Diffusion coefficient of an exclusion process with neighbour-dependent hopping

Each site of an infinite chain is empty (0) or holds a particle (1). Strings of adjacent sites change at these rates:
0100 ⇌ 0010: 10 both ways
0101 ⇌ 0011: 1 both ways
1100 ⇌ 1010: 4 both ways
1101 ⇌ 1011: 1 both ways
In equilibrium the sites are independent, and 0, 1 have probabilities 3/4, 1/4. Particles are conserved, so there is no gap: if nothing else is conserved, hydrodynamics predicts that a wave of small wave number k relaxes at the rate Dk². Bound the Green–Kubo coefficient D.

Bounds are rounded outwards (lower ones down, upper ones up). Percentages come from the printed bounds, and the one after “at least” is rounded down.

The density is 1/4, and the particle number's variance per site is χ = 3/16. By the Varadhan–Spohn formula, Dχ is the infimum of ΣPc(d + δG)². The sum is over the forward moves, of probability P, rate c and particle displacement d, and δG is the change in any weighted count G of local patterns. G = 0 gives Dχ ≤ (27/256)(10) + (9/256) + (9/256)(4) + (3/256) = 159/128, so D ≤ 53/8.

Upper bounds. Let N count a pattern, with * for any site. Scaling one count optimally removes b²/A, where b = ΣPc·d·δG and A = ΣPc·δG². For G = N(11), the flux Pc splits by (d, δG) as (1, −1): 9/64, (1, 0): 273/256, (1, 1): 9/256. The best distinct gains from a pattern of up to 4 sites that contains no 0, alone or less its mirror image:
G | b | A | D ≤
N(11) | −27/256 | 45/256 | 6.288
N(1*1) | 27/256 | 657/1024 | 6.533
N(111) | −27/1024 | 99/2048 | 6.549
N(1*11) | 81/2048 | 981/8192 | 6.556
N(11*1) | −81/2048 | 225/2048 | 6.550
N(1*11) − N(11*1) | 81/1024 | 0.2390 | 6.486
Together, N(11) and N(1*11) − N(11*1) have A = [[2880,648], [648,3915]]/16384 and b = (−27/256, 81/1024). The weights −A⁻¹b = (489/698, −156/349) remove b·A⁻¹b, and give D ≤ 6.043.

Lower bounds. Take other reversible rates a, of either sign, on the same moves, such that forward minus backward rates in a window equal h(window less its last site) − h(window less its first). Then ΣPa·δG = 0 for every G, and Cauchy–Schwarz gives Dχ ≥ (ΣPad)²/Σ(Pa²/c).
With each rule padded to 4 sites, take a = 5 for 0100→0010, 2 for 0101→0011, 2 for 1100→1010, −1 for 1101→1011. Then h = 5[*1*] − 3[*11] + 3[1*1] − 3[11*], where brackets test a pattern. So Dχ ≥ (21/32)²/(231/512), and D ≥ 56/11.
With each rule padded to 6 sites, take a = 7 for 001000→000100, 6 for 001001→000101, 6 for 101000→100100, 5 for 101001→100101, 2 for 001010→000110, 3 for 001011→000111, 1 for 101010→100110, 2 for 101011→100111, 2 for 011000→010100, 1 for 011001→010101, 3 for 111000→110100, 2 for 111001→110101, −1 for 011010→010110, 1 for 111011→110111, and otherwise 0. Then h = 7[**1**] − [**1*1] − 5[**11*] + 2[**111] + [*1**1] + 4[*1*1*] − 2[*1*11] − 5[*11**] + 2[*111*] + [1**1*] − [1*1**] − 2[11*1*] + 2[111**]. So Dχ ≥ (105/128)²/(26589/40960), and D ≥ 5.528.

Optimizing over all patterns, or all such rates, within a window:
sites | independent choices of a | D ≥ | D ≤ | seconds
2 | – | – | 6.288 | <0.01
3 | – | – | 6.288 | <0.01
4 | 2 | 5.090 | 6.033 | <0.01
5 | – | – | 5.966 | 0.01
6 | 4 | 5.536 | 5.938 | 0.1
7 | – | – | 5.927 | 0.1
8 | 10 | 5.812 | 5.922 | 0.7
10 | 32 | 5.873 | – | 1

So 5.873 ≤ D ≤ 5.922, a width of 0.83% of the upper bound. The uncorrelated estimate G = 0 is too high by at least 11%. With the same rates at other densities (a on 8 sites, G on 7):
density | bound from G = 0 | D ≥ | D ≤
1/28 | 9.472 | 9.391 | 9.397
1/10 | 8.560 | 8.277 | 8.309
1/2 | 4.000 | 2.918 | 3.017
3/4 | 2.125 | 1.537 | 1.554